Glauber dynamics of the Ising antiferromagnet in a field on the three-leg tube

Every site of the three-leg tube (each site has 2 leg bonds and 2 rung bonds) has a spin + or −. A configuration's weight has a factor 3/5 per bond with equal spins and 5 per +. At rate 1 each site is redrawn given the rest. Bound the generator's least nonzero decay rate Δ, for all large periodic systems whose length is a multiple of 6 cells.

All bounds and ranges are rounded outwards (lower limits down, upper ones up). The percentage width comes from the printed bounds.

Dobrushin's bound. A one-site difference between two coupled copies heals at rate 1. It spreads to a neighbour no faster than its influence, the total variation by which it changes that neighbour's law. So Δ ≥ 1 − Σ influence. Throughout, outside neighbours are treated as independent, even if shared or adjacent, which only adds cases. A site's law, as one neighbour (the partner) changes, with one row for each value of its odds:
other neighbours | odds +:− without the partner | P(+) if the partner is +, − | influence (decimals rounded up)
leg bond:
leg +, rung ++ | 27:25 | 81/206, 9/14 | 180/721
leg +, rung +− | 3:1 | 9/14, 5/6 | 4/21
leg +, rung −− | 25:3 | 5/6, 125/134 | 20/201
leg −, rung −− | 625:27 | 125/134, 3125/3206 | 0.0419
rung bond:
leg ++, rung + | 27:25 | 81/206, 9/14 | 180/721
leg ++, rung − | 3:1 | 9/14, 5/6 | 4/21
leg +−, rung − | 25:3 | 5/6, 125/134 | 20/201
leg −−, rung − | 625:27 | 125/134, 3125/3206 | 0.0419
Here 1 − (2·180/721 + 2·180/721) gives Δ ≥ 1/721.

Pairs. Minus the generator is a sum H of projectors hₓ = 1 − (conditional average over site x), which commute unless adjacent, so H² ≥ H + Σ{h,h′} over bonds. Also {h,h′} ≥ −c(h + h′), with c the two sites' maximal correlation given the rest. The largest distinct values:
bond | their odds without each other | joint weights | c²
leg | 27:25, 27:25 | [[729,1125], [1125,625]] | 810000²/(1854·1750·1854·1750) = 32400/519841
rung | 27:25, 27:25 | [[729,1125], [1125,625]] | 810000²/(1854·1750·1854·1750) = 32400/519841
So the largest c on each bond equals the largest influence, and this gains nothing on Dobrushin.

The coefficient of h may depend on the other sites, which h leaves alone. An exact check shows {h,h′} + ah + a′h′ ≥ 0 with these a, listed by the site's odds without its partner, for partner +, −:
leg bond: 27:25 → 0.2, 0.31; 625:27 → 0.04, 0.2; 3:1 → 0.17, 0.31; 25:3 → 0.09, 0.26
rung bond: 27:25 → 0.2, 0.31; 625:27 → 0.04, 0.2; 3:1 → 0.17, 0.31; 25:3 → 0.09, 0.26
Over its bonds, a site's a add up, for example, to 2·0.2 + 2·0.2 = 0.8 amid leg ++, rung ++; 2·0.17 + 0.31 + 0.17 = 0.82 amid leg ++, rung +−; 0.31 + 0.17 + 2·0.17 = 0.82 amid leg +−, rung ++; 0.31 + 0.09 + 0.31 + 0.09 = 0.8 amid leg +−, rung +−; 2·0.09 + 2·0.31 = 0.8 amid leg ++, rung −−; 0.04 + 0.26 + 2·0.26 = 0.82 amid leg +−, rung −−; 2·0.31 + 2·0.09 = 0.8 amid leg −−, rung ++. The largest possible sum is 0.82, so Δ ≥ 0.18.

Clusters. A semidefinite program shares the products in H² among the bonds and the connected sets of k sites, so that each set's Σb{h,h′} + Σah is ≥ 0 for every boundary. Then Δ ≥ 1 − Σa, summed over the sets that contain a site.
k | shapes | boundary cases | Δ ≥ (each a constant) | Δ ≥ (each a depends on the neighbours) | unknowns in the latter | seconds
2 | 2 | 20 | 0.00138 | 0.211 | 16 | 0.04
3 | 3 | 108 | 0.285 | 0.384 | 76 | 0.4
4 | 7 | 553 | 0.314 | 0.391 | 217 | 8
Without the positive products of non-neighbours, k = 4 gives 0.384.

Upper bound. Δ ≤ ⟨H²⟩/⟨H⟩ for any test function. Take Σεₓuₓ, with u = 1, −1 on +, − and ε having phases in multiples of π/3 whose differences have mean cosine −1 on leg bonds and −1/2 on rung bonds (averaging over the pattern's symmetric images gives every such bond that mean). With dₓ = hₓuₓ, the ratio is 1 + 2Σ_bonds Re(ε*ε′)⟨dd′⟩/Σ_sites |ε|²⟨d²⟩. Each average lies between its extremes over all boundary conditions of a surrounding patch:
patch | ⟨d²⟩ | ⟨dd′⟩ leg | ⟨dd′⟩ rung | Δ ≤
8 sites (0.01 s) | 0.618 to 0.879 | 0.105 to 0.184 | 0.109 to 0.189 | 0.638
10 sites (0.02 s) | 0.656 to 0.815 | 0.111 to 0.166 | 0.116 to 0.166 | 0.586
14 sites (0.03 s) | 0.704 to 0.777 | 0.119 to 0.142 | 0.125 to 0.145 | 0.533
20 sites (0.8 s) | 0.737 to 0.756 | 0.131 to 0.138 | 0.136 to 0.141 | 0.474
Per cell, the last is 1 + (−6·0.131 − 3·0.136)/(3·0.756). So 0.391 ≤ Δ ≤ 0.474, a width of 18% of the upper bound.